Forces and potentials from energy bounds for ¹A₁, ³B₂ and ³A₁ in He₂H₂⁴⁺ (R × 5R/4 rectangle, R = 1.5 bohr)

Two electrons move in the continuum around fixed nuclei: He(1), He(2), H(1) and H(2) go round a rectangle, whose side He(1)–He(2) is R and whose side He(2)–H(1) is 5R/4, where R = 1.5. In atomic units Ĥ = h₁ + h₂ + 1/r₁₂, with h = −∇²/2 − 2/r_He(1) − 2/r_He(2) − 1/r_H(1) − 1/r_H(2). Energies omit the nuclear repulsion, 1/1.5 + 4/1.5 + 2·2/1.875 + 2·2/2.401 ≈ 7.133. The point group is C2v, with He(1) at (0, −0.75, −0.63), He(2) at (0, 0.75, −0.63), H(1) at (0, 0.75, 1.25) and H(2) at (0, −0.75, 1.25). In each of the sectors ¹A₁ (totally symmetric), ³B₂ (transforming like y) and ³A₁, the levels are E₀ ≤ E₁ ≤ …, with each multiplet counted once. What does an enclosure of E₀ prove about the exact state?

Bounds are rounded outwards (lower ones and ρ down, upper ones up), and the factor 2λ + 2c − s is rounded up. Relative widths come from the printed numbers.

Certified lower bounds on the levels of h include −4.637 (1a₁), −3.761 (1b₂), −3.121 (2a₁), −2.268 (2b₂), −2.096 (3a₁) and −1.935 (4a₁). Their sums bound the levels of Ĥ, as the repulsion is positive. Bazley's projection, 1/r₁₂ ≥ (Q r₁₂ Q)⁻¹ with Q spanned by the pairs of 39 orbitals, restores part of it:

sector | some low configurations without repulsion | Bazley's E₀ ≥ | Bazley's E₁ ≥
¹A₁ | (1a₁)² −9.274, 1a₁ 2a₁ −7.758, (1b₂)² −7.522 | −8.370 | −7.155
³B₂ | 1a₁ 1b₂ −8.398, 1a₁ 2b₂ −6.905, 1b₂ 2a₁ −6.882 | −7.773 | −6.440
³A₁ | 1a₁ 2a₁ −7.758, 1a₁ 3a₁ −6.733, 1a₁ 4a₁ −6.572 | −7.235 | −6.224

A normalized ψ of K correlated Gaussians has λ = ⟨Ĥ⟩ and r = (Ĥ − λ)ψ. Even with half its kinetic energy, h is certified to stay above −7.1. So with T the electrons' kinetic energy and any s > 0, Ĥ + c ≥ (T + s)/2 for c = 14.2 + s/2. Given ρ ≤ E₁ and μ ≥ ⟨r|(Ĥ + c)⁻¹|r⟩, the weighted Temple inequality bounds λ − E₀ by ε = μ(ρ + c)/(ρ − λ). Where Bazley's bound on E₀ is closer, ε is the distance to that. The part χ of ψ orthogonal to the exact state lies above ρ and has ⟨χ|Ĥ − E₀|χ⟩ ≤ ε, so ‖χ‖² ≤ b = ε/(ρ − λ) and ⟨χ|T|χ⟩ ≤ τ = 2ε + (2λ + 2c − s)b. By hydrogen's inequality ⟨χ|1/r|χ⟩ ≤ ‖χ‖‖∇χ‖, its 1/r₁₂ is at most √(bτ), and its Σ1/r over both electrons twice that. For an operator A ≥ 0, √⟨A⟩ obeys the triangle inequality, so the exact mean lies between the two values (√⟨ψ|A|ψ⟩ ± √⟨χ|A|χ⟩)², once the larger is divided by 1 − b. Each step is rounded outwards, with μ covering the rounding of λ, and each ± has one more unit in its last digit for the rounding of the root before it.

¹A₁ has ρ = −7.155, s = 2 and c = 15.2. Some smaller bases give:

K | λ | μ | ε | b | τ | √(T in ψ) ± √τ | exact T
32 | −8.3332 | 0.00160 | 0.0110 | 0.00934 | 0.132 | 1.839 ± 0.365 | [2.1, 5.0]
64 | −8.33382 | 0.000225 | 0.00154 | 0.00131 | 0.0185 | 1.839 ± 0.138 | [2.8, 4.0]
128 | −8.333901 | 2.62×10⁻⁵ | 0.000179 | 0.000152 | 0.00215 | 1.8390 ± 0.0465 | [3.21, 3.56]

At K = 256 (97 s), λ = −8.3339091 and μ = 3.42×10⁻⁶. Rounding up, ε = 0.0000234, b = 0.0000234/1.1789091 = 1.99×10⁻⁵, τ = 2·0.0000234 + 11.74·1.99×10⁻⁵ = 0.000281 and √(bτ) = 7.48×10⁻⁵.

A | mean in ψ | its root ± √(bound in χ) | exact mean | relative width
T | 3.38204 | 1.8390 ± 0.0169 | [3.32, 3.45] | 3.8%
1/r₁₂ | 0.840803 | 0.91695 ± 0.00866 | [0.824, 0.857] | 3.9%
Σ1/r_He(1) | 2.61406 | 1.6168 ± 0.0124 | [2.574, 2.655] | 3.1%
Σ1/r_H(1) | 1.05025 | 1.0248 ± 0.0124 | [1.024, 1.076] | 5.0%

³B₂ has ρ = −6.44, s = 2 and c = 15.2. Some smaller bases give:

K | λ | μ | ε | b | τ | √(T in ψ) ± √τ | exact T
32 | −7.76207 | 0.000994 | 0.00659 | 0.00499 | 0.0775 | 2.125 ± 0.280 | [3.4, 5.9]
64 | −7.762414 | 0.000127 | 0.000842 | 0.000637 | 0.00989 | 2.1251 ± 0.0996 | [4.10, 4.96]
128 | −7.762457 | 1.60×10⁻⁵ | 0.000106 | 8.02×10⁻⁵ | 0.00125 | 2.1251 ± 0.0355 | [4.36, 4.67]

At K = 256 (100 s), λ = −7.7624623 and μ = 2.70×10⁻⁶. Rounding up, ε = 0.0000179, b = 0.0000179/1.3224623 = 1.36×10⁻⁵, τ = 2·0.0000179 + 12.88·1.36×10⁻⁵ = 0.000211 and √(bτ) = 5.36×10⁻⁵.

A | mean in ψ | its root ± √(bound in χ) | exact mean | relative width
T | 4.51596 | 2.1251 ± 0.0147 | [4.45, 4.58] | 2.9%
1/r₁₂ | 0.616361 | 0.78509 ± 0.00734 | [0.604, 0.628] | 3.9%
Σ1/r_He(1) | 2.71947 | 1.6491 ± 0.0105 | [2.685, 2.755] | 2.6%
Σ1/r_H(1) | 1.00845 | 1.0042 ± 0.0105 | [0.987, 1.030] | 4.3%

³A₁ has ρ = −6.224, s = 5 and c = 16.7. Some smaller bases give:

K | λ | μ | ε | b | τ | √(T in ψ) ± √τ | exact T
32 | −7.2257 | 0.00273 | 0.0093 | 0.00929 | 0.149 | 1.747 ± 0.388 | [1.8, 4.7]
64 | −7.22694 | 0.000425 | 0.00444 | 0.00443 | 0.0707 | 1.747 ± 0.267 | [2.1, 4.1]
128 | −7.227107 | 5.54×10⁻⁵ | 0.000579 | 0.000578 | 0.00923 | 1.7470 ± 0.0962 | [2.72, 3.40]

At K = 256 (100 s), λ = −7.2271284 and μ = 7.70×10⁻⁶. Rounding up, ε = 0.0000805, b = 0.0000805/1.0031284 = 8.03×10⁻⁵, τ = 2·0.0000805 + 13.95·8.03×10⁻⁵ = 0.00129 and √(bτ) = 0.000322.

A | mean in ψ | its root ± √(bound in χ) | exact mean | relative width
T | 3.05216 | 1.7470 ± 0.0361 | [2.92, 3.18] | 8.5%
1/r₁₂ | 0.50980 | 0.7140 ± 0.0181 | [0.484, 0.537] | 10%
Σ1/r_He(1) | 1.93641 | 1.3915 ± 0.0255 | [1.86, 2.01] | 7.7%
Σ1/r_H(1) | 1.52172 | 1.2336 ± 0.0255 | [1.45, 1.59] | 9.2%

The total energy E is E₀ ∈ [λ − ε, λ] plus the centres' own [7.1325, 7.1326]. The virial theorem gives the force on a uniform stretch, −R dE/dR = E + ⟨T⟩:

state | E | E + ⟨T⟩ | dE/dR | the frame tends to
¹A₁ | [−1.2015, −1.2013] | [2.1185, 2.2487] | [−1.500, −1.412] | expand
³B₂ | [−0.6300, −0.6298] | [3.8200, 3.9502] | [−2.634, −2.546] | expand
³A₁ | [−0.0948, −0.0945] | [2.8252, 3.0855] | [−2.06, −1.88] | expand

The exact means are ordered (with overlapping ones in braces) as follows.
T: ³A₁ < ¹A₁ < ³B₂
1/r₁₂: ³A₁ < ³B₂ < ¹A₁
Σ1/r_He(1): ³A₁ < ¹A₁ < ³B₂
Σ1/r_H(1): {³B₂, ¹A₁} < ³A₁